When does the tail 1/r⁵ + 1/r⁶ outside a hard core first bind in the s wave? Pointwise and averaged bounds

Take H = −∇² − g v(r) (ħ = 1, mass ½) in the continuum in three dimensions, with v(r) = 1/r⁵ + 1/r⁶ outside a hard core at r = 1, where the wavefunction vanishes. Bound states with ℓ = 0 appear at g = g₁, g₂, …. Write the radial function at zero energy as f/r, and bound g₁ by iterating from f₀ = 1 − 1/r. Compare the start 1 − 1/r², and the case of ℓ = 1.

Bounds are rounded outwards (lower ones down, upper ones up), and Temple's parameter ρ is rounded down. Errors and gaps come from the printed numbers.

Let h = Gf be the bounded solution of −h″ = v f with h(1) = 0. G has a positive kernel and eigenvalues 1/gⱼ, so g₁ lies between the extremes of f/Gf for any positive f (Collatz–Wielandt). Put fₙ₊₁ = Gfₙ.

v f₀ = 1/r⁵ − 1/r⁷
f₁ = 1/20 − 1/(12r³) + 1/(30r⁵)
f₀/f₁ has an interior minimum just above 10.95 at r ≈ 1.3, and has its maximum 1/(1/20) = 20 at r = ∞.
v f₁ = 1/(20r⁵) + 1/(20r⁶) − 1/(12r⁸) − 1/(12r⁹) + 1/(30r¹⁰) + 1/(30r¹¹)
f₂ = 29/7200 − 1/(240r³) − 1/(400r⁴) + 1/(504r⁶) + 1/(672r⁷) − 1/(2160r⁸) − 1/(2700r⁹)
f₁/f₂ has an interior minimum just above 11.54 at r ≈ 1.07, and has its maximum (1/20)/(29/7200) = 360/29 ≈ 12.414 at r = ∞.
v f₂ = 29/(7200r⁵) + 29/(7200r⁶) − 1/(240r⁸) − 1/(150r⁹) − 1/(400r¹⁰) + 1/(504r¹¹) + 1/(288r¹²) + 31/(30240r¹³) − 1/(1200r¹⁴) − 1/(2700r¹⁵)
f₃ = 219283/648648000 − 29/(86400r³) − 29/(144000r⁴) + 1/(10080r⁶) + 1/(8400r⁷) + 1/(28800r⁸) − 1/(45360r⁹) − 1/(31680r¹⁰) − 31/(3991680r¹¹) + 1/(187200r¹²) + 1/(491400r¹³)
f₂/f₃ has its minimum, from the slopes, (1091/151200)/(398977/648648000) = 4680390/398977 ≈ 11.731 at r = 1, and has its maximum (29/7200)/(219283/648648000) = 2612610/219283 ≈ 11.914 at r = ∞. Then f₄ is found in the same way, but not written out.

G is symmetric, so aᵢ₊ⱼ = ∫₁^∞ v fᵢ fⱼ dr depends only on i + j, and each aₖ/aₖ₊₁ is a Rayleigh quotient above g₁.
a₀ = 1/4 − 1/5 − 1/6 + 1/7 = 11/420 ≈ 0.02619048
a₁ = 1/80 − 1/120 − 1/84 + 7/540 − 1/330 = 73/33264 ≈ 0.002194565, a₀/a₁ = 4356/365 ≈ 11.93425
a₂ = 179/965250 ≈ 0.0001854442, a₁/a₂ = 118625/10024 ≈ 11.83410
a₃ ≈ 0.000015694223, a₂/a₃ ≈ 11.81608
a₄ ≈ 1.3286276×10⁻⁶, a₃/a₄ ≈ 11.81236

Temple's inequality needs a number ρ ≤ g₂. Here Tr G = ∫₁^∞ r v (1 − 1/r) dr = 2/15 ≈ 0.13333, so g₁ ≤ a₁/a₂ ≤ 11.84 gives g₂ ≥ 1/(2/15 − 1/11.84) ≥ 20.4. With ρ = 20.4, g₁ ≥ (ρaₖ₊₁ − aₖ)/(ρaₖ₊₂ − aₖ₊₁) if the numerator is positive, and k = 0 gives about 0.0185786/0.00158850. The row for fₙ gives the extremes of fₙ₋₁/fₙ, and then Temple's lower and Rayleigh's upper bound from the unrounded moments up to a₂ₙ, each pair with its relative gap.

iterate | least ratio | greatest | gap/g₁ | Temple | Rayleigh | gap/g₁
f₁ | 10.95 | 20.0 | 77% | 11.69 | 11.835 | 1.2%
f₂ | 11.54 | 12.42 | 7.5% | 11.8072 | 11.8124 | 0.044%
f₃ | 11.730 | 11.92 | 1.6% | 11.81110 | 11.811356 | 0.0022%
f₄ | 11.790 | 11.833 | 0.36% | 11.811290 | 11.8113036 | 0.00012%

A validated node count gives 11.81130072 < g₁ < 11.81130074, and g₂ ≈ 51.38. Measured from the middle of that interval, the last step divided the least ratio's error by 3.8 and Rayleigh's by 19. Knowing g₂ ≥ 51.3 would raise Temple's bound at f₂ to 11.811242, and cut its error from 0.035% to 0.00050%.

Starting instead from f₀ = 1 − 1/r²:
v f₀ = 1/r⁵ + 1/r⁶ − 1/r⁷ − 1/r⁸
f₁ = 8/105 − 1/(12r³) − 1/(20r⁴) + 1/(30r⁵) + 1/(42r⁶)
f₀/f₁ has an interior minimum just above 11.53 at r ≈ 1.6, and has its maximum, from the slopes, 2/(59/420) = 840/59 ≈ 14.237 at r = 1.
v f₁ = 8/(105r⁵) + 8/(105r⁶) − 1/(12r⁸) − 2/(15r⁹) − 1/(60r¹⁰) + 2/(35r¹¹) + 1/(42r¹²)
f₂ = 10667/1663200 − 2/(315r³) − 2/(525r⁴) + 1/(504r⁶) + 1/(420r⁷) + 1/(4320r⁸) − 1/(1575r⁹) − 1/(4620r¹⁰)
f₁/f₂ has an interior minimum just above 11.78 at r ≈ 1.6, and has its maximum, from the slopes, (59/420)/(2441/207900) = 29205/2441 ≈ 11.964 at r = 1.
a₀ = 1/4 + 1/5 − 1/3 − 2/7 + 1/8 + 1/9 = 169/2520 ≈ 0.06706349
a₁ = 2/105 + 8/525 − 4/315 − 67/2940 − 1/60 + 1/135 + 2/105 + 17/4620 − 1/210 − 1/546 = 107323/18918900 ≈ 0.005672793, a₀/a₁ = 2537535/214646 ≈ 11.82195
a₂ ≈ 0.0004802415, a₁/a₂ ≈ 11.81238
So a₁/a₂ gives g₁ ≤ 11.8124, an error of 0.0093% instead of 0.20%, and f₁/f₂ lies between 11.780 and 11.97, a gap of 1.6% instead of 7.5%.

For ℓ = 1, the radial function is f/r², −h″ + 2h′/r = v f with h(1) = 0, and aᵢ₊ⱼ = ∫₁^∞ v fᵢ fⱼ dr/r². From f₀ = 1 − 1/r:
v f₀ = 1/r⁵ − 1/r⁷
f₁ = 11/360 − 1/(18r³) + 1/(40r⁵)
f₀/f₁ has an interior minimum just above 19.1 at r ≈ 1.4, and has its maximum 1/(11/360) = 360/11 ≈ 32.727 at r = ∞.
v f₁ = 11/(360r⁵) + 11/(360r⁶) − 1/(18r⁸) − 1/(18r⁹) + 1/(40r¹⁰) + 1/(40r¹¹)
f₂ = 8873/5987520 − 11/(6480r³) − 11/(10080r⁴) + 1/(972r⁶) + 1/(1260r⁷) − 1/(3520r⁸) − 1/(4320r⁹)
f₁/f₂ has an interior minimum just above 19.66 at r ≈ 1.4, and has its maximum (11/360)/(8873/5987520) = 182952/8873 ≈ 20.619 at r = ∞.
a₀ = 1/6 − 1/7 − 1/8 + 1/9 = 5/504 ≈ 0.009920635
a₁ = 11/2160 − 11/2880 − 1/162 + 29/3960 − 1/520 = 371/741312 ≈ 0.0005004640, a₀/a₁ = 51480/2597 ≈ 19.82287
a₂ ≈ 0.00002530074, a₁/a₂ = 158936400/8034961 ≈ 19.78061
a₃ ≈ 1.279468×10⁻⁶, a₂/a₃ ≈ 19.77442
a₄ ≈ 6.470652×10⁻⁸, a₃/a₄ ≈ 19.77340
Tr G² = 3737/1309770 ≈ 0.0028532 and g₁ ≤ a₁/a₂ ≤ 19.79 allow ρ = 57.7. Temple's quotient at f₂ is about 0.0000485246/(2.45410×10⁻⁶), so the moments give 19.77286 ≤ g₁ ≤ 19.77341, while f₁/f₂ lies between 19.66 and 20.62. These gaps are 0.0028% and 4.9% of the node count's g₁ ≈ 19.773.